Extended Bose–Hubbard model on the three-leg ladder at filling 1/2

Each site of the infinite three-leg ladder (A sites on the middle leg, B sites on the outer two) holds any number of bosons, n = b†b. An A site (1/3 of all) has 2 middle bonds and 2 rung bonds, and a B site has 2 outer bonds and 1 rung bond.
H = −Σ_middle K_ij − ½ Σ_outer K_ij − Σ_rung K_ij + 2 Σ_middle n_i n_j + Σ_outer n_i n_j + 2 Σ_rung n_i n_j + Σ u_i, with K_ij = b_i†b_j + h.c. and u = 10n(n − 1).
Bound e, the lowest energy per site at mean density ⟨n⟩ = 1/2.

Bounds and percentage ranges are rounded outwards (lower ends down, upper ends up). Gaps and other percentages come from the printed numbers.

Anderson's bound writes H as a sum of overlapping cluster Hamiltonians h, each at least its lowest level. Single bonds need no chemical potential here. Each h conserves N = Σ n, so small N can be diagonalized (levels at or near the minimum are rounded down, to certified floors). For the tail of large N, h is bounded by a sum of one-site floors, since ±K_ij ≤ n_i + n_j, and n_i n_j ≥ 0.
A middle bond has h = −K₁₂ + 2n₁n₂ + ¼(u₁ + u₂). On |1, 1⟩, |2, 0⟩ (symmetrized) it is [2, −2; −2, 5]. For N = 0…2 the lowest levels are 0, −1.0001, 1. For whole n the floor is 2.5n² − 3.5n ≥ 3n − 4 on each end, so h ≥ 3N − 8, which is at least 1 from N = 3 on.
An outer bond has h = −½K₁₂ + n₁n₂ + ¼(u₁ + u₂). On |1, 1⟩, |2, 0⟩ (symmetrized) it is [1, −1; −1, 5]. For N = 0…2 the lowest levels are 0, −0.5001, 0.764. For whole n the floor is 2.5n² − 3n ≥ 5n − 6 on each end, so h ≥ 5N − 12, which is at least 3 from N = 3 on.
A rung bond, from A to B, has h = −K₁₂ + 2n₁n₂ + ¼u₁ + ½u₂. On |0, 2⟩, |1, 1⟩, |2, 0⟩ it is [10, −√2, 0; −√2, 2, −√2; 0, −√2, 5]. For N = 0…2 the lowest levels are 0, −1.0001, 1.24. For whole n the floor is 2.5n² − 3.5n ≥ 5n − 7 on A and 5n² − 6n ≥ 5n − 6 on B, so h ≥ 5N − 13, which is at least 2 from N = 3 on.
So e ≥ 1/3 × (−1.0001) + 2/3 × (−0.5001) + 2/3 × (−1.0001) ≥ −1.334.

For the star of bonds around an A site, let h be 0.73u − 0.75n at the centre, plus the mean of 0.19u − 0.48n − K + 2n n_centre over its 2 middle neighbours, plus the mean of 0.66u − 0.9n − 1.62K + 2.68n n_centre over its 2 rung neighbours. For N = 0…7 the lowest levels are 0, −1.931, −2.1547, −2.1552, −2.027, −0.573, 1.288, 4.477. For whole n the floor is 7.3n² − 10.67n ≥ 3n − 6.37 on the centre, 0.95n² − 1.69n ≥ 3n − 5.58 on each of 2 tips and 3.3n² − 4.56n ≥ 3n − 4.26 on each of 2 tips, so h ≥ 3N − 26.05, which is at least −2.05 from N = 8 on.
For the star of bonds around a B site, let h be 0.42u − 0.83n at the centre, plus the mean of 0.25u − 0.51n − 0.5K + n n_centre over its 2 outer neighbours, plus 0.04u − 0.28n − 0.19K + 0.66n n_centre for its rung neighbour. For N = 0…6 the lowest levels are 0, −1.037, −1.0432, −1.0428, −0.542, 0.649, 2.515. For whole n the floor is 4.2n² − 5.72n ≥ 1.5n − 3.02 on the centre, 1.25n² − 1.755n ≥ 1.5n − 2.005 on each of 2 tips and 0.4n² − 0.87n ≥ 1.5n − 3.51 on one tip, so h ≥ 1.5N − 10.54, which is at least −0.04 from N = 7 on.
The stars add up to H with u replaced by u − 1.79n, so e ≥ 0.895 + 1/3 × (−2.1552) + 2/3 × (−1.0432) ≥ −0.519.

Trial states bound e from above. The best Gutzwiller product of one-site states that was found has probabilities P(0), P(1), … ≈ 0.436, 0.561, 0.003, <0.001, … with |⟨b⟩| = 0.55 on B, and 0.641, 0.354, 0.005, <0.001, … with |⟨b⟩| = 0.54 on A. From its unrounded amplitudes, on-site energy 0.0781, neighbours' interaction 0.5796 and hopping −0.7956 give e ≤ −0.137. Products of clusters of 2 sites, holding 1/4 of the outer bonds and 1/2 of the rung bonds, give −0.219. Matrix-product states of bond dimension 2, 4, 8 and 12 give −0.309, −0.354, −0.384 and −0.387.

In the table, a cluster's bonds first have equal weights within a class, each with its share of its ends. Then each u, n, K_ij and n_i n_j gets its own weight. The chemical potential is optimized for every entry. Sectors up to the listed N (lower for a row's smaller clusters) are certified one by one, on symmetric states, which hold the lowest level by Perron–Frobenius. A double star is a bond and every bond that touches it. 'With all neighbours' adds every adjacent site, and all bonds among them. Gaps from the reweighted bounds to −0.387 are relative to T = 0.828, the size of the hopping energy in the matrix-product state.
clusters | sites | N ≤ | states in the largest sector | e ≥ (equal) | e ≥ (reweighted) | gap | seconds
bonds | 2, 2, 2 | 24 | 25 | −1.334 | −1.334 | 114% | 0.3
4-rings | 4 | 6 | 44 | −0.727 | −0.727 | 41% | 0.06
stars | 5, 4 | 8 | 175 | −0.539 | −0.519 | 16% | 0.4
two 4-rings on one bond | 6, 6 | 11 | 2240 | −0.592 | −0.532 | 18% | 2
sections 2 sites long | 6 | 9 | 518 | −0.608 | −0.608 | 27% | 0.2
double stars | 8, 6, 7 | 14 | 20726 | −0.524 | −0.475 | 11% | 13
bonds with all neighbours | 8, 6, 7 | 11 | 8334 | −0.532 | −0.469 | 9.9% | 5
sections 3 sites long | 9 | 13 | 51744 | −0.467 | −0.441 | 6.5% | 18

Once averaged over the lattice's symmetries, a state has the same ⟨n⟩, ⟨u⟩ and ⟨K⟩ throughout each class, and reweighting exploits that. The optimum of the equally weighted sections 3 sites long has these uncertified averages:
part | averages | its best share of the class's u or K
α: 4 B sites of degree 2 | ⟨n⟩ = 0.60, ⟨u⟩ = 0.041 | 0.33
β: 2 A sites of degree 3 | ⟨n⟩ = 0.38, ⟨u⟩ = 0.098 | 0.29
γ: 2 B sites of degree 3 | ⟨n⟩ = 0.46, ⟨u⟩ = 0.042 | 0.67
δ: 1 A site of degree 4 | ⟨n⟩ = 0.47, ⟨u⟩ = 0.091 | 0.71
4 rung bonds α–β | ⟨K⟩ = 0.66 | 0.13
4 outer bonds α–γ | ⟨K⟩ = 0.68 | 1.00
2 middle bonds β–δ | ⟨K⟩ = 0.61 | 1.00
2 rung bonds γ–δ | ⟨K⟩ = 0.59 | 0.87
After reweighting, ⟨u⟩ = 0.044 on B sites, ⟨u⟩ = 0.099 on A sites, ⟨K⟩ = 0.66 on rung bonds, ⟨K⟩ = 0.66 on outer bonds and ⟨K⟩ = 0.57 on middle bonds. Leaving the weights of n, of u or of the bonds unoptimized gives −0.460, −0.451 or −0.465. With all weights free, also making equivalent sites agree on every P(n) up to n = 4 adds nothing visible. At the reweighted optimum (−0.441) the 9-site cluster has N = 4 and 5 with weights 0.50 and 0.50. Thus −0.441 ≤ e ≤ −0.387, and the Gutzwiller bound is too high by 30% to 37% of T.

With the hopping scaled by s, using reweighted stars:
s | e ≥ | Gutzwiller e ≤ | its largest |⟨b⟩|
1/4 | −0.036 | 0.001 | 0
1/2 | −0.133 | 0.001 | 0
3/4 | −0.282 | 0.001 | 0
5/4 | −0.773 (limited by the tail) | −0.345 | 0.57
3/2 | −1.040 | −0.569 | 0.60
2 | −1.604 (limited by the tail) | −1.057 | 0.64
As e is concave in s, the true hopping energy at s = 1 is at least (−1.604 + 0.387)/1 = −1.217 and at most (−0.387 + 0.133)/0.5 = −0.508.